The zero-point energy of springs on an infinite decorated chain of three sites per cell

Each site has a position x and a momentum p = −i∂/∂x. H is the sum of h over all shifts of the site numbers by multiples of 3. Enclose the ground-state energy per cell, e₀, for
  (a) 2h = p₁² + p₂² + p₃² + 4x₁² + 3x₂² + 3x₃² + 2(x₁ − x₂)² + 2(x₁ − x₅)² + (x₂ − x₃)² + (x₂ − x₅)² + 2(x₃ − x₆)²
  (b) 2h = p₁² + p₂² + p₃² + x₁² + 3x₂² + x₃² + 2(x₁ − x₂)² + 4(x₁ − x₅)² + (x₂ − x₃)² + 4(x₂ − x₅)² + (x₃ − x₆)²

Bounds are rounded outwards (lower ones down, upper ones up), and the rounded matrix W has its diagonal lowered where the proof needs it. Percentages come from the rounded numbers as printed.

(a) The potential is xᵀKx/2, with K = {K₁₁ = 8, K₁₂ = −2, K₁₅ = −2, K₂₂ = 10, K₂₃ = −1, K₂₅ = −1, K₃₃ = 8, K₃₆ = −2}, symmetric and periodic, with traces taken per cell. Dropping the springs gives e₀ ≥ 1 + √3 ≥ 2.7320, and a product of Gaussians gives e₀ ≤ ½Σ√Kᵢᵢ = 2√2 + √10/2 ≤ 4.4096. The exact answer is ½ tr √K, so let W be a rounded, symmetric √K. With A = ∇ + Wx and R = K − W², 2H = A†·A + ΣWᵢᵢ + xᵀRx. If R is diagonally dominant then R ⪰ 0, and ½ tr W is a lower bound. The energy of the state exp(−xᵀWx/2) exceeds that by ¼ tr(RW⁻¹), which is at most (tr R)/(4w) if W ⪰ w > 0.

Take W = {W₁₁ = 2.6, W₁₂ = −0.4, W₁₅ = −0.4, W₂₂ = 2.9, W₂₃ = −0.2, W₂₅ = −0.2, W₃₃ = 2.5, W₃₆ = −0.4}.
Then R = {R₁₁ = 0.92, R₁₂ = 0.12, R₁₃ = −0.08, R₁₄ = −0.16, R₁₅ = 0.12, R₁₆ = −0.08, R₁₈ = −0.08, R₂₂ = 1.15, R₂₃ = 0.08, R₂₄ = −0.08, R₂₆ = −0.12, R₂₈ = −0.04, R₃₃ = 1.39, R₃₅ = −0.12, R₃₉ = −0.16}, whose diagonal dominates by 0.04, 0.35, 0.59. So e₀ ≥ 4. Gershgorin's discs give w = 1.5, and e₀ ≤ 4 + 3.46/(4·1.5) = 1373/300 ≤ 4.5767, which does not improve on the earlier upper bound.

Take W = {W₁₁ = 2.65, W₁₂ = −0.35, W₁₅ = −0.35, W₂₂ = 2.95, W₂₃ = −0.15, W₂₅ = −0.2, W₃₃ = 2.55, W₃₆ = −0.35}.
Then R = {R₁₁ = 0.7325, R₁₂ = −0.11, R₁₃ = −0.0525, R₁₄ = −0.1225, R₁₅ = −0.11, R₁₆ = −0.0525, R₁₈ = −0.07, R₂₂ = 0.95, R₂₃ = −0.175, R₂₄ = −0.07, R₂₅ = 0.0575, R₂₆ = −0.0825, R₂₈ = −0.04, R₃₃ = 1.23, R₃₅ = −0.0825, R₃₆ = −0.215, R₃₉ = −0.1225}, whose diagonal dominates by 0.0225, 0.055, 0.11. So e₀ ≥ 4.075. Gershgorin's discs give w = 1.7, and e₀ ≤ 4.075 + 2.9125/(4·1.7) ≤ 4.5034, which does not improve on the earlier upper bound.

Hence 4.075 ≤ e₀ ≤ 4.4096, a gap of 20% of the upper bound on what the springs add (4.4096 − 2.732 = 1.6776). Numerically (uncertified) e₀ ≈ 4.3327, so the lower bound has 77% of the slack.

(b) Now K = {K₁₁ = 7, K₁₂ = −2, K₁₅ = −4, K₂₂ = 18, K₂₃ = −1, K₂₅ = −4, K₃₃ = 4, K₃₆ = −1}. Without springs, e₀ ≥ 1 + √3/2 ≥ 1.8660, and a product of Gaussians gives e₀ ≤ ½Σ√Kᵢᵢ = 1 + 3√2/2 + √7/2 ≤ 4.4442.

Keeping only the diagonal and the bonds, take W = {W₁₁ = 2.1, W₁₂ = −0.4, W₁₅ = −0.6, W₂₂ = 3.7, W₂₃ = −0.2, W₂₅ = −0.5, W₃₃ = 1.7, W₃₆ = −0.3}.
Then R = {R₁₁ = 2.07, R₁₂ = 0.02, R₁₃ = −0.08, R₁₄ = −0.24, R₁₅ = −0.72, R₁₆ = −0.12, R₁₈ = −0.3, R₂₂ = 3.25, R₂₃ = 0.08, R₂₄ = −0.2, R₂₅ = −0.54, R₂₆ = −0.16, R₂₈ = −0.25, R₃₃ = 0.89, R₃₅ = −0.16, R₃₆ = 0.02, R₃₉ = −0.09}, whose diagonal dominates by 0.15, 0.03, 0.07. So e₀ ≥ 3.75. Gershgorin's discs give w = 0.9, and e₀ ≤ 3.75 + 6.21/(4·0.9) = 5.475, which does not improve on the earlier upper bound.

Keeping only the entries with |i − j| ≤ 6, take W = {W₁₁ = 2.28, W₁₂ = −0.36, W₁₃ = −0.02, W₁₄ = −0.06, W₁₅ = −0.64, W₁₆ = −0.04, W₁₇ = −0.02, W₂₂ = 3.88, W₂₃ = −0.18, W₂₄ = −0.04, W₂₅ = −0.52, W₂₆ = −0.02, W₂₈ = −0.04, W₃₃ = 1.84, W₃₅ = −0.02, W₃₆ = −0.26, W₃₉ = −0.02}.
Then R = {R₁₁ = 1.2508, R₁₂ = −0.1812, R₁₃ = −0.0088, R₁₄ = 0.0256, R₁₅ = −0.2764, R₁₆ = 0.036, R₁₇ = 0.062, R₁₈ = −0.3936, R₁₉ = −0.0264, R₁,₁₀ = −0.0024, R₁,₁₁ = −0.0384, R₁,₁₂ = −0.0016, R₁,₁₃ = −0.0004, R₂₂ = 1.8276, R₂₃ = −0.0344, R₂₄ = −0.0012, R₂₅ = −0.2584, R₂₆ = −0.0424, R₂₇ = −0.0448, R₂₈ = 0.014, R₂₉ = −0.028, R₂,₁₀ = −0.0024, R₂,₁₁ = −0.0416, R₂,₁₂ = −0.0012, R₂,₁₄ = −0.0016, R₃₃ = 0.4432, R₃₄ = −0.0224, R₃₅ = −0.04, R₃₆ = −0.0616, R₃₇ = −0.0016, R₃₈ = −0.0264, R₃₉ = 0.0056, R₃,₁₁ = −0.0012, R₃,₁₂ = −0.0104, R₃,₁₅ = −0.0004}, whose diagonal dominates by 0.0352, 0.0848, 0.0168. So e₀ ≥ 4. Gershgorin's discs give w = 1, and e₀ ≤ 4 + 3.5216/(4·1) = 4.8804, which does not improve on the earlier upper bound.

Hence 4 ≤ e₀ ≤ 4.4442, a gap of 17% of the upper bound on what the springs add (4.4442 − 1.866 = 2.5782). Numerically e₀ ≈ 4.3006, so the lower bound has 68% of the slack.